Ground-state bootstrap of two coupled Kerr oscillators with two-photon driving

Bosonic modes a and b have, with no cut-off on the number of quanta,
  H = a†²a² − a†a + b†²b² − 3b†b − 0.5(b†² + b²) − 0.5(a†b + b†a).
Bound its lowest eigenvalue E₀ on both sides.

Bounds, including derived ones, are rounded outwards (lower ones down, upper ones up). Widths and growth factors come from the printed numbers, and keep two significant digits.

Means are taken in a ground state, averaged over (a, b) → (−a, −b) and complex conjugation, so they are real. The equations of motion are
  [a, H] = 2a†a² − a − 0.5b
  [b, H] = 2b†b² − 0.5a − b† − 3b
Stationarity, ⟨[O, H]⟩ = 0, gives
  O = a²: 4⟨a†a³⟩ − ⟨ab⟩ = 0
  O = a†b: −2⟨a†b†a²⟩ + 2⟨b†²ab⟩ − 0.5⟨a†a⟩ − ⟨ab⟩ − 2⟨b†a⟩ + 0.5⟨b†b⟩ = 0
  O = ab: 2⟨a†a²b⟩ + 2⟨b†ab²⟩ − 0.5⟨a²⟩ − 4⟨ab⟩ − ⟨b†a⟩ − 0.5⟨b²⟩ = 0
  O = b²: 4⟨b†b³⟩ − ⟨ab⟩ − 4⟨b²⟩ − 2⟨b†b⟩ − 1 = 0
No operator lowers the ground energy, so ⟨O†[H, O]⟩ ≥ 0:
  O = a: −2⟨a†²a²⟩ + ⟨a†a⟩ + 0.5⟨b†a⟩ ≥ 0
  O = a†: 2⟨a†²a²⟩ + 3⟨a†a⟩ − 0.5⟨b†a⟩ − 1 ≥ 0
  O = b: −2⟨b†²b²⟩ + 0.5⟨b†a⟩ + ⟨b²⟩ + 3⟨b†b⟩ ≥ 0
  O = b†: 2⟨b†²b²⟩ − 0.5⟨b†a⟩ − ⟨b²⟩ + ⟨b†b⟩ − 3 ≥ 0
  O = a†a: 0.5⟨b†a⟩ ≥ 0
  O = a†b: 2⟨a†²b†a²b⟩ − 2⟨a†b†²ab²⟩ + 0.5⟨a†b†a²⟩ + ⟨a†ab²⟩ + 6⟨a†b†ab⟩ − 0.5⟨b†²ab⟩ − 2⟨b†²b²⟩ + 0.5⟨b†a⟩ + ⟨b²⟩ + 2⟨b†b⟩ ≥ 0

For a short certificate, H equals −7.15 + v†Gv, where the positive pivots of G's Gaussian elimination show that it is a sum of squares:
  v = (b², b†b, b†a, a†b, a†a, b†², 1), G = [0.1098, 0.128, 0.01, 0, 0.03, 0, −0.563; 0.128, 0.863, −0.0777, 0.0777, −0.08075, −0.128, −2.01865; 0.01, −0.0777, 0.096, 0, 0.181, 0, −0.196; 0, 0.0777, 0, 0.0655, −0.181, −0.01, −0.0453; 0.03, −0.08075, 0.181, −0.181, 1, −0.03, −1.048; 0, −0.128, 0, −0.01, −0.03, 0.0272, 0.319; −0.563, −2.01865, −0.196, −0.0453, −1.048, 0.319, 7.0956], pivots ≈ 0.11, 0.71, 0.084, 0.056, 0.025, 5.9×10⁻⁴, 0.035
So E₀ ≥ −7.15.

By themselves, squares O†O with O above degree 2 add nothing, since their leading terms can't cancel. They count in the rows that impose both ⟨O†O⟩ ≥ 0 and ⟨O†[H, O]⟩ ≥ 0. The table has the least and greatest ⟨H⟩ that the constraints allow, for all O up to a degree, from exactly checked semidefinite duals. The width between them is relative to 1.22, the best upper bound's gain over the best coherent state, whose energy is about −5.459.

constraints | free moments | lower | upper | width | seconds
squares only | 25 | −6.91 | none | — | 0.04
both, degree 2 | 35 | −6.85 | −1.87 | 4.1 | 0.1
both, degree 3 | 76 | −6.755 | −6.07 | 0.56 | 0.8
both, degree 4 | 138 | −6.683205 | −6.624 | 0.049 | 7
both, degree 5 | 225 | −6.68318024 | −6.68318023 | 8.2×10⁻⁹ | 83

A trial state with 30 oscillator states a mode gives E₀ ≤ −6.68318023. With constraints left out at degree 4, each bound's distance from the opposite end of the best interval, [−6.68318024, −6.68318023], grows by the factor in brackets:

restriction | lower | upper
O above degree 2 only annihilates | −6.782 (×4000) | −3.21 (×59)
O above degree 2 has at most one creation operator | −6.727 (×1800) | −5.61 (×18)
no O above degree 2 mixes modes | −6.718 (×1400) | −5.81 (×15)
⟨O†[H, O]⟩ ≥ 0 only to degree 3, stationarity kept | −6.683205 (×1.0) | −6.57 (×1.9)
⟨O†O⟩ only to degree 3 | −6.732 (×2000) | −6.51 (×2.9)

With ⟨H⟩ at most the trial state's energy, the constraints bound other means, beside uncertified values.

mean of | certified at degree 4 | an optimum with squares only
a†a | [1.17152, 1.17170] | 1.23
b†b | [2.36731, 2.36754] | 2.45
a†²a² | [0.54327, 0.54356] | 0.58
a†² + a² | [0.89754, 0.89778] | 0.81
a†b + b†a | [2.77823, 2.77862] | 2.82
a†b† + ab | [2.38333, 2.38386] | 2.34
a†b†ab | [2.66579, 2.66638] | 2.89

The best coherent state, rounded to a = 0.9 and b = 1.5, gives E₀ ≤ −5.441. On the Fock states |0, 3⟩, |1, 2⟩, |1, 4⟩, |2, 1⟩, |2, 3⟩,
  H = [−3, −0.5√3, 0, 0, 0; −0.5√3, −5, −√3, −1, 0; 0, −√3, −1, 0, −√2; 0, −1, 0, −3, −0.5√6; 0, 0, −√2, −0.5√6, −3],
and the vector (0.26, 1, 0.41, 0.42, 0.33) gives E₀ ≤ −6.35. The ratio ⟨a†²a²⟩/⟨a†a⟩² is in [0.3957, 0.3961], so the number distribution is narrower than Poisson's. The covariance of a†a and b†b is negative, in [−0.1083, −0.1069].